Bounds on the spin states of a ligand-centred triangle of ions of spin 1, 1/2 and 1/2, with a hole

The cluster has six orbitals and seven electrons, with model parameters in eV:
- ion A: orbitals d₁ and d₂ at ε = −6.4; U = 5, J = 0.8
- ions B and C: orbital d₁ at ε = −3; U = 5
- ligand L: orbitals x and y at ε = −8; U = 4, J = 0.8
Each atom has Σ εᵢnᵢ + U Σ nᵢ↑nᵢ↓, plus Kanamori's (U − 5J/2)nᵢnⱼ − 2J Sᵢ·Sⱼ + J(c†ᵢ↑c†ᵢ↓cⱼ↓cⱼ↑ + h.c.) for each pair of its orbitals. The hopping −t Σσ (c†ᵢσ cⱼσ + h.c.) has t = 1 for A(d₁)–L(x); t = −0.5 for B(d₁)–L(x) and C(d₁)–L(x); t = 0.87 for B(d₁)–L(y); t = −0.87 for C(d₁)–L(y).

E(S) is this finite model's lowest energy with total spin S, measured from −32.2 eV, the rounded minimum without hopping. Which spin is lowest, and how much of the Hilbert space does a proof need?

Bounds are rounded outwards (lower ones down, upper ones up, after a tiny safety margin that can shift even round values). Unless stated otherwise, differences and percentages come from the printed numbers.

Write n(s) for an atom with n electrons and spin s. The atomic multiplets used below are
- A: 1(1/2) at −6.4; 2(1) at −10.2; 2(0) at −8.6; 3(1/2) at −8.2
- B and C: 0(0) at 0; 1(1/2) at −3; 2(0) at −1
- L: 1(1/2) at −8; 2(1) at −14.4; 2(0) at −12.8 and −11.2; 3(1/2) at −16; 4(0) at −16

Sort the states of spin S into classes by the multiplet on each atom, merging classes that differ by a symmetry of the bond pattern. If a state's parts have lengths xₖ, then ⟨H⟩ ≥ Σ fₖxₖ² − 2Σ τₖₗxₖxₗ, where fₖ is class k's atomic energy and τₖₗ, for l < k, is the norm of the hopping between two classes. So this comparison matrix's lowest eigenvalue bounds E(S) from below. H also conserves the parity of the electron count in each of {A(d₁), B(d₁), C(d₁), L(x), L(y)} and A(d₂), so each parity sector can have its own matrix, and E(S) is at least the least of their bounds. Numerically a lowest state lies in (even, odd) for S = 1/2, 3/2 and 5/2. There the matrix has 30 classes for S = 1/2, 18 classes for S = 3/2 and three classes for S = 5/2, of which the table lists the main ones.

class | A B C L | f | τ to earlier rows, S = 1/2 | τ to earlier rows, S = 3/2 | τ to earlier rows, S = 5/2 | x² at the bound, S = 1/2 | true weight
1 | 2(1) 1(1/2) 1(1/2) 3(1/2) | 0 | – | – | – | 0.580 | 0.703
2 | 2(0) 1(1/2) 1(1/2) 3(1/2) | 1.6 | – | – | no such state | 0.035 | 0.005
3 | 2(1) 1(1/2) 0(0) 4(0) | 3 | 1.59 to 1 | 1.59 to 1 | no such state | 0.078 | 0.105
4 | 2(1) 2(0) 1(1/2) 2(1) | 3.6 | 1.23 to 1 | 1.23 to 1 | 1.23 to 1 | 0.058 | 0.045
5 | 3(1/2) 1(1/2) 1(1/2) 2(1) | 3.6 | 1.00 to 1, 0.866 to 2 | 1.00 to 1, 0.866 to 2 | 1.00 to 1 | 0.053 | 0.032
6 | 1(1/2) 1(1/2) 1(1/2) 4(0) | 3.8 | 1.22 to 1, 0.707 to 2 | 1.22 to 1, 0.707 to 2 | no such state | 0.041 | 0.020
7 | 2(1) 2(0) 0(0) 3(1/2) | 5 | 1.00 to 3, 1.23 to 4 | 1.00 to 3, 1.23 to 4 | no such state | 0.015 | 0.012
8 | 3(1/2) 1(1/2) 0(0) 3(1/2) | 5 | 1.00 to 3, 1.74 to 5 | 1.00 to 3, 1.42 to 5 | no such state | 0.024 | 0.013
9 | 2(1) 2(0) 1(1/2) 2(0) | 5.2 | 1.23 to 1, 0.710 to 7 | 1.23 to 1, 0.710 to 7 | no such state | 0.026 | 0.025
10 | 3(1/2) 1(1/2) 1(1/2) 2(0) | 5.2 | 0.866 to 1, 0.500 to 2, 1.00 to 8 | 0.866 to 1, 0.500 to 2, 1.00 to 8 | no such state | 0.018 | 0.009
11 | 1(1/2) 2(0) 1(1/2) 3(1/2) | 5.8 | 1.22 to 4, 1.42 to 6, 0.707 to 9 | 1.00 to 4, 1.42 to 6, 0.707 to 9 | no such state | 0.015 | 0.006
12 | 2(1) 2(0) 1(1/2) 2(0) | 6.8 | 1.12 to 1, 0.710 to 7, 0.707 to 11 | 1.12 to 1, 0.710 to 7, 0.707 to 11 | no such state | 0.016 | 0.014
13 | 3(1/2) 1(1/2) 1(1/2) 2(0) | 6.8 | 0.866 to 1, 0.500 to 2, 1.00 to 8 | 0.866 to 1, 0.500 to 2, 1.00 to 8 | no such state | 0.012 | 0.004
14 | 3(1/2) 2(0) 1(1/2) 1(1/2) | 12 | 1.22 to 4, 1.74 to 5, 0.707 to 9, 1.00 to 10, 0.707 to 12, 1.00 to 13 | 1.00 to 4, 1.42 to 5, 0.707 to 9, 1.00 to 10, 0.707 to 12, 1.00 to 13 | no such state | 0.009 | 0.003
the rest | … | … | … | … | … | 0.020 | 0.004

With their entries unrounded, the whole matrices' lowest eigenvalues are at least −2.321, −2.187 and −0.599. Next, keep all states below a cut in f. Alone they give an upper bound. Keeping their coupling to the rest, whose own block is replaced by floors from its comparison matrix, gives a lower bound. For S = 1/2 the cuts keep 6, 14, 90, 140 and 202 of 210 states. The last row is a verified diagonalization, and the others took 0.6 s in all.

method | E(1/2) | E(3/2) | E(5/2)
classes by charge alone | ≥ −2.233 | ≥ −2.126 | ≥ −0.599
classes by multiplet | ≥ −2.427 | ≥ −2.243 | ≥ −0.599
classes by multiplet and parity | ≥ −2.321 | ≥ −2.187 | ≥ −0.599
cut at 1 eV | [−2.321, 0.001] | [−2.187, 0.001] | [−0.381, 0.001]
cut at 3 eV | [−2.321, 0.001] | [−1.965, 0.001] | [−0.381, 0.001]
cut at 6 eV | [−1.644, −1.346] | [−1.403, −1.237] | [−0.381, −0.380]
cut at 10 eV | [−1.568, −1.488] | [−1.394, −1.361] | [−0.381, −0.380]
cut at 16 eV | [−1.557, −1.554] | [−1.394, −1.393] | [−0.381, −0.380]
all states | [−1.5562, −1.5561] | [−1.3938, −1.3937] | [−0.3804, −0.3803]

For S = 1/2 the multiplet bound in the sector shown misses the last row's upper end by 0.7649 eV, or 49% of |E(1/2)|, which measures the gain from hopping. Making the true state's couplings between classes all negative accounts for <0.1% of the unrounded slack; that part is interference around loops of classes. Finer classes needn't help: for S = 1/2 and 3/2, splitting the charge classes by multiplet lowers the bound. The ground state is a doublet, and the quartet is 162.3 to 162.5 meV higher. Given its upper bound, the rows down to the cut at 6 eV already exclude the other spins shown.

With every hopping scaled, the bound by multiplet and parity and a numerical eigenvector give these brackets.

factor | E(1/2) | E(3/2) | E(5/2) | width/|E(1/2)|
0.25 | [−0.165, −0.110] | [−0.165, −0.101] | [−0.044, −0.026] | 50%
0.5 | [−0.639, −0.428] | [−0.629, −0.391] | [−0.167, −0.102] | 49%
1.5 | [−4.629, −3.127] | [−4.191, −2.733] | [−1.183, −0.777] | 48%
2 | [−7.254, −4.971] | [−6.403, −4.250] | [−1.847, −1.248] | 46%